The order of the low levels of HeH₃³⁺ (centred triangle, R = 3 bohr)

Two electrons move in the continuum around fixed nuclei: H(1), H(2) and H(3) form an equilateral triangle, at a distance R from He at its centre, where R = 3. In atomic units Ĥ = h₁ + h₂ + 1/r₁₂, with h = −∇²/2 − 2/r_He − 1/r_H(1) − 1/r_H(2) − 1/r_H(3). Energies omit the nuclear repulsion, 3·2/3 + 3·1/5.196 ≈ 2.577. The point group is D3h, with He at (0, 0, 0), H(1) at (3.00, 0, 0), H(2) at (−1.50, 2.60, 0) and H(3) at (−1.50, −2.60, 0). Levels are numbered 1¹A₁′, 2¹A₁′, … in each sector. How much of their order can be proved?

Bounds are rounded outwards (lower ones down, upper ones up). Gaps come from the printed numbers.

The states of h below −0.576 are counted by the eigenvalues above 1 of its Birman–Schwinger kernel. Expanding that in 2024 Sturmians, with a bound on the rest, shows that eigenvalue number 29 is at most 0.982, so there are only 28: 6×a₁′ + 6×e′ + 3×a₂″ + 3×e″ + a₂′. Gaussian orbitals |i⟩ approximate those, and a₂″ + 2×a₁′ + 2×e′ more allow for correlation. Bounds on their residuals prove h ≥ Σ eᵢ|i⟩⟨i| − 0.576(1 − P), where P projects on all 35. These are the main ones used below, with their radius about the centre of charge, their mean inverse distance from each kind of centre (which shows where they sit) and their e:

orbital | √⟨r²⟩ | ⟨1/r_He⟩ | ⟨1/r_H(1)⟩ | e
1a₁′ | 0.868 | 2.00 | 0.33 | −3.0019
1e′ | 2.69 | 0.46 | 0.45 | −1.6273
2a₁′ | 2.90 | 0.50 | 0.46 | −1.5868
1a₂″ | 2.26 | 0.58 | 0.30 | −1.3784
2e′ | 2.9 | 0.47 | 0.39 | −1.2051
3a₁′ | 3.1 | 0.49 | 0.36 | −1.0887
1e″ | 3.4 | 0.34 | 0.28 | −0.9736
3e′ | 3.8 | 0.38 | 0.29 | −0.9382

Without repulsion a configuration has its bare energy, the sum of its e. A state with an electron outside P is only known to lie above −3.0019 − 0.576 = −3.5779, a ceiling on every bound from these orbitals. Bazley's projection restores part of the repulsion: by Cauchy–Schwarz, 1/r₁₂ is at least the operator that is (Q r₁₂ Q)⁻¹ on a set Q of configurations and 0 elsewhere, so that replacement lowers every level. Here Q holds all 1225 products, and the true Ĥ in the same space gives upper bounds (24 s). Each gap is relative to the level's distance below the one-electron ion at −3.001.

level | leading configuration (uncertified) | its bare energy | lower | upper | gap
1¹A₁′ | (1a₁′)² 91% | −3.0019 − 3.0019 = −6.0038 | −4.985 | −4.901 | 4.4%
1³E′ | 1a₁′ 1e′ 95% | −3.0019 − 1.6273 = −4.6292 | −4.241 | −4.233 | 0.65%
1¹E′ | 1a₁′ 1e′ 92% | −3.0019 − 1.6273 = −4.6292 | −4.225 | −4.214 | 0.91%
1³A₁′ | 1a₁′ 2a₁′ 97% | −3.0019 − 1.5868 = −4.5887 | −4.224 | −4.215 | 0.74%
2¹A₁′ | 1a₁′ 2a₁′ 86% | −3.0019 − 1.5868 = −4.5887 | −4.175 | −4.149 | 2.3%
1³A₂″ | 1a₁′ 1a₂″ 91% | −3.0019 − 1.3784 = −4.3803 | −3.926 | −3.914 | 1.3%
1¹A₂″ | 1a₁′ 1a₂″ 84% | −3.0019 − 1.3784 = −4.3803 | −3.893 | −3.873 | 2.3%
2³E′ | 1a₁′ 2e′ 87% | −3.0019 − 1.2051 = −4.2070 | −3.820 | −3.805 | 1.9%
2¹E′ | 1a₁′ 2e′ 76% | −3.0019 − 1.2051 = −4.2070 | −3.803 | −3.782 | 2.7%
2³A₁′ | 1a₁′ 3a₁′ 90% | −3.0019 − 1.0887 = −4.0906 | −3.740 | −3.726 | 1.9%
3¹A₁′ | 1a₁′ 3a₁′ 70% | −3.0019 − 1.0887 = −4.0906 | −3.717 | −3.693 | 3.5%
1³E″ | 1a₁′ 1e″ 92% | −3.0019 − 0.9736 = −3.9755 | −3.670 | −3.658 | 1.8%
1¹E″ | 1a₁′ 1e″ 91% | −3.0019 − 0.9736 = −3.9755 | −3.670 | −3.656 | 2.1%
3³E′ | 1a₁′ 3e′ 77% | −3.0019 − 0.9382 = −3.9401 | −3.632 | −3.616 | 2.6%

The same calculation puts every other level at −3.613 or above, so exactly 4·1 + 3·2 + 3·3 + 4·6 = 43 states lie lower, counting each level's spin and spatial degeneracy. The proved order is 1¹A₁′ < 1³E′ < {1¹E′, 1³A₁′} < 2¹A₁′ < 1³A₂″ < 1¹A₂″ < 2³E′ < 2¹E′ < 2³A₁′ < 3¹A₁′ < {1³E″, 1¹E″} < 3³E′, with overlapping enclosures in braces.

Separate Temple–Lehmann bounds with correlated Gaussians narrow 1¹A₁′ to [−4.9098878, −4.9098783], 1³E′ to [−4.234276, −4.234123], 1³A₁′ to [−4.2174535, −4.2174425] and 2¹A₁′ to [−4.154563, −4.154507].

Where one configuration makes up at least half of both a triplet and a singlet of the same symmetry, the best of these enclosures test Hund's rule. The means are those of the pure configuration in each spin:

configuration | levels | ⟨r₁₂⟩ | ⟨1/r₁₂⟩ | singlet − triplet | lower level
1a₁′ 1e′ | 1³E′, 1¹E′ | 2.71, 2.60 | 0.428, 0.477 | [0.009123, 0.020276] | triplet
1a₁′ 2a₁′ | 1³A₁′, 2¹A₁′ | 2.88, 2.84 | 0.390, 0.470 | [0.0628795, 0.0629465] | triplet
1a₁′ 1a₂″ | 1³A₂″, 1¹A₂″ | 2.32, 2.15 | 0.511, 0.606 | [0.021, 0.053] | triplet
1a₁′ 2e′ | 2³E′, 2¹E′ | 2.85, 2.77 | 0.426, 0.481 | [0.002, 0.038] | triplet
1a₁′ 3a₁′ | 2³A₁′, 3¹A₁′ | 3.03, 3.00 | 0.386, 0.450 | [0.009, 0.047] | triplet
1a₁′ 1e″ | 1³E″, 1¹E″ | 3.36, 3.35 | 0.340, 0.345 | [−0.012, 0.014] | undecided